He⁺ in a harmonic wire, odd in z: a short moment bootstrap, with its complete proof

An electron moves at distance r from a charge 2 fixed at the origin, and at distance ρ from the z axis. A harmonic trap centred on the origin has frequency 0 along z and 0.4 across. E is the lowest level with angular momentum 0 about the z axis that is odd in z. In atomic units
  H = −∇²/2 + V, with V = 2ρ²/25 − 2/r.
A large variational calculation gives a computed E, which guides the searches but is not used in the proofs. The task is to bound E from both sides without a basis set, by a proof that can be checked by hand.

The configurations are 0 ≤ ρ ≤ r. The lowest state is unique and has no nodes beyond those that its symmetry forces, so it is χ times a function of r and ρ, where χ = z. As ∇²χ = 0, ∇²(χf) = χΔf, where Δf = ∇²f + 2∇χ·∇f/χ. Then
  |∇r|² = 1, |∇ρ|² = 1, ∇r·∇ρ = ρ/r, Δr = 4/r, Δρ = 1/ρ.

Let ψ be the lowest state, ⟨X⟩ the mean of X with weight |ψ|², and g = ∇ ln(ψ/χ). For any function f, ⟨f(H − E)⟩ = 0, which after integrating by parts reads
  ⟨f|g|²/2 + f(V − E) − Δf/4⟩ = 0.
For any vector field Y, integrating by parts gives
  ⟨Y·g + div Y/2⟩ = 0,
where div includes the weight |χ|², so that div(h∇v) = ∇h·∇v + hΔv. Here Y and ∇f must stay bounded near the charges, have no jumps, and grow at most like a power, so that no boundary term is left. The bootstrap keeps a few of these identities, forgets that they come from a wave function, and allows any probability distribution of the configuration and of g that satisfies them. The bound is the lowest energy of any allowed distribution. An identity that this distribution already satisfies can't improve it alone. One that it violates may not either, if other distributions tie with it. To prove a bound, add the identities with multipliers, so that f and Y become sums, and κ multiplies the virial theorem, ⟨|g|²/2 − V′/2⟩ = 0, where V′ is the derivative of V with respect to a dilation, which multiplies each term by its degree in length. Completing the square in g gives
  ⟨f(V − E) − κV′/2 − Δf/4 + div Y/2 − |Y|²/(2(f + κ))⟩ ≤ 0, provided that f ≥ 0 and f + κ ≥ 0.
So if the function in these brackets is nowhere negative with E₀ in place of E, then (E − E₀)⟨f⟩ ≥ 0, and E ≥ E₀. “Proved” means that this was verified rigorously for all configurations by Bernstein subdivision. Proved bounds are rounded outwards, the window comes from the printed bounds, and its percentage is rounded up. Limits are for ε → 0⁺, and a vanishing probability can still add to a mean that is large there. The distributions are rounded, so they meet even the kept identities only to within about 3% of their terms.

Each round scans a list of 11 simple identities for single additions, taking each f with its matching Y. It also looks for groups, by adding all the identities up to some degree and, if they gain, dropping the least useful in turn. It sets aside additions that gain too little, are numerically doubtful, or would bring more than 6 new identities or 11 in all. Of the rest it keeps the one with the largest estimate of ln(old gap/new gap)/(n + 1), even if another has a better bound. Here n is the number of identities added, and the gap is to the computed E. Any other additions shown are picked afterwards, and only if their bounds are worse and don't nearly tie. The tests on the distributions also come afterwards, and play no part in the choice.

Start with (1) and (2):
  (1) f = 1: ⟨|g|²⟩/2 + 2⟨ρ²⟩/25 − 2⟨1/r⟩ − E = 0.
  (2) Y = ∇r: ⟨∇r·g⟩ + 2⟨1/r⟩ = 0.
With f = 1 and Y = ∇r, E ≥ −0.5 is proved.
The allowed distribution with the lowest energy is about this one (computed), which no wave function has:
  probability 1 at r = 2, ρ = 0 (along the axis), with g = −∇r

Round 1. Some of the candidate identities, tested on this distribution with E = −0.5:
  (3) Y = ρ∇ρ: ⟨ρ∇ρ·g⟩ + 1 = 0.
    Here the left side is 0 + 1.00 ≈ 1.00.
  (4) The virial theorem, from ⟨[H, G]⟩ = 0 for the generator G of dilations: ⟨|g|²⟩/2 − ⟨1/r⟩ − 2⟨ρ²⟩/25 = 0.
    Here the left side is 0.500 − 0.500 + 0 ≈ 0.000.
  (5) f = r²: ⟨r²|g|²⟩/2 − 5/2 − 2⟨r⟩ + 2⟨r²ρ²⟩/25 − E⟨r²⟩ = 0.
    Here the left side is 2.00 − 2.50 − 4.00 + 0 + 2.00 ≈ −2.50.
  (6) Y = r²∇r: ⟨r²∇r·g⟩ + 3⟨r⟩ = 0.
    Here the left side is −4.00 + 6.00 ≈ 2.00.
Adding identities to those kept so far would give (computed):
  (3): E ≥ −0.406
  (4): no gain (meaning under about 1% of what is left to gain)
  (5) and (6): no gain
Keep (3). With f = 1 and Y = 1.035∇r + 0.13ρ∇ρ, E ≥ −0.407 is proved.
The allowed distribution with the lowest energy is about this one (computed), which no wave function has:
  probability 0.69 at r = 1.22, ρ = 1.22 (perpendicular to the axis), with g = −1.04∇r − 0.16∇ρ
  probability 0.31 at r = 1/ε, ρ = 0 (far away, along the axis), with g = −1.04∇r

Round 2. Some of the candidate identities, tested on this distribution with E = −0.407:
  (7) f = ρ²: ⟨ρ²|g|²⟩/2 − 1 − 2⟨ρ²/r⟩ + 2⟨ρ⁴⟩/25 − E⟨ρ²⟩ = 0.
    Here the left side is 0.74 − 1.00 − 1.68 + 0.12 + 0.42 ≈ −1.40.
  (8) Y = ρ²∇r: ⟨ρ²∇r·g⟩ + 3⟨ρ²/r⟩ = 0.
    Here the left side is −1.23 + 2.53 ≈ 1.30.
  (4) as above.
    Here the left side is 0.664 − 0.566 − 0.082 ≈ 0.016.
Adding identities to those kept so far would give (computed):
  (7) and (8): E ≥ −0.349
  (4): no gain
Keep (7) and (8). Leaving one of them out would give, for example (computed):
  (7) alone: no gain
With none left out, the optimum is near f = 1 + 0.0423ρ² and Y = (1 + 0.0978ρ²)∇r + 0.193ρ∇ρ.
The search goes on, and adds identities in one more round. A short proof is then sought for each round in turn, from the last back, and this is the latest round that gives one. The best bound proved along the way, by Bernstein subdivision, is E ≥ −0.34107, with f = 1 + 0.1153r + 0.0042r² + 0.0017ρ², Y = (1.1029 + 0.166r + 0.0032r² + 0.0047ρ²)∇r + (0.04326ρ + 0.07rρ)∇ρ and κ = 0.09.

No short proof is found for E₀ = −0.35, so settle for E₀ = −0.353. Try larger and larger scales for the multipliers, rounding them to whole numbers one at a time and optimizing the rest again. The shortest proof found has f = 60 + 2ρ² and Y = (60 + 5ρ²)∇r + 11ρ∇ρ. Then
  Δf = 8
  div Y = 240/r + 22 + 30ρ²/r
  |Y|² = (60 + 5ρ²)² + 22ρ²(60 + 5ρ²)/r + 121ρ²
  U = f(V − E₀) − Δf/4 + div Y/2 = 30.18 + 11ρ²/r + 5.506ρ² + 0.16ρ⁴
No term of f is negative, so it remains to show that 2fU ≥ |Y|². Multiply by D = 250r, which is positive:
  2DU = 15090r + 5500ρ² + 2753rρ² + 80rρ⁴
  D|Y|² = 900000r + 330000ρ² + 180250rρ² + 27500ρ⁴ + 6250rρ⁴
  N = D(2fU − |Y|²) = 5400r + 15110rρ² − 16500ρ⁴ + 4056rρ⁴ + 160rρ⁶
Put r = ρ + v, with ρ ≥ 0 and v ≥ 0. Then
  N = 5400ρ + 5400v + 15110ρ³ + 15110ρ²v − 16500ρ⁴ + 4056ρ⁵ + 4056ρ⁴v + 160ρ⁷ + 160ρ⁶v
Rounding each coefficient down gives N ≥ 10Q, where
  Q = 540ρ + 540v + 1510ρ³ + 1510ρ²v − 1650ρ⁴ + 405ρ⁵ + 405ρ⁴v + 16ρ⁷ + 16ρ⁶v
    = 5ρ(124 + 124ρ + 546ρ² + 20ρ³ + 5ρ⁴)(2 − ρ)²/6 + 380ρ/3 + 540v + 1510ρ²v + 405ρ⁴v + 71ρ⁷/6 + 16ρ⁶v
In the final forms, every term is a product of squares and of factors that are nonnegative in the allowed ranges, so N ≥ 0 everywhere, and E ≥ −0.353.

For an upper bound, try ψ = χP exp(−S), with S = αr and P a polynomial. With the parameters optimized (computed), a constant polynomial gives −0.3152. Add up to three more terms, one at a time, for as long as each closes at least 5% of the gap to the computed E and leaves the working short.
For the first of them, eight candidates are tried. The best, and a few of those that do clearly worse, would give:
  r² − ρ²: −0.3257
  r²: −0.3234
  ρ²: −0.3356
  ρ⁴: −0.3234
  r³: −0.3215
Keep ρ².
The other seven are tried for the next term, and are listed in the same way:
  ρ⁴: −0.3391
  r: −0.3389
  r²: −0.3359
Keep ρ⁴.
The other six are tried for the next term, and are listed in the same way:
  r: −0.33918
  r³: −0.33923
  r²: −0.33921
  r² − ρ²: −0.33921
Keep r³.

Take S = 13r/12 and P = 1821 − 119ρ² + 2ρ⁴ − r³. By the variational principle E ≤ ⟨WP² + |∇P|²/2⟩/⟨P²⟩, where ⟨X⟩ is now the mean of X with weight |χ|² exp(−2S). Here
  W = V + ΔS/2 − |∇S|²/2 = 1/(6r) − 169/288 + 2ρ²/25
  P² = 3316041 − 433398ρ² − 3642r³ + 21445ρ⁴ + 238r³ρ² + r⁶ − 476ρ⁶ − 4r³ρ⁴ + 4ρ⁸
  |∇P|²/2 = 28322ρ² + 714rρ² + 9r⁴/2 − 1904ρ⁴ − 24rρ⁴ + 32ρ⁶
Averaged over directions with weight |χ|², ρ² → 2r²/5, ρ⁴ → 8r⁴/35, ρ⁶ → 16r⁶/105, ρ⁸ → 128r⁸/1155 and ρ¹⁰ → 256r¹⁰/3003. The radial integral has the weight r⁴, with r from 0 to ∞. Every integrand is then a polynomial times an exponential, and ∫rⁿ exp(−kr) = n!/kⁿ⁺¹.
With the exact means, ⟨P²⟩ ≈ 2443700 and ⟨WP² + |∇P|²/2⟩ ≈ −828920, which proves E ≤ −0.3392.

Together, −0.353 ≤ E ≤ −0.3392, a window of 0.0138. The continuum for this symmetry starts at 0.4, so the state is bound, and the window is at most 1.9% of its binding energy.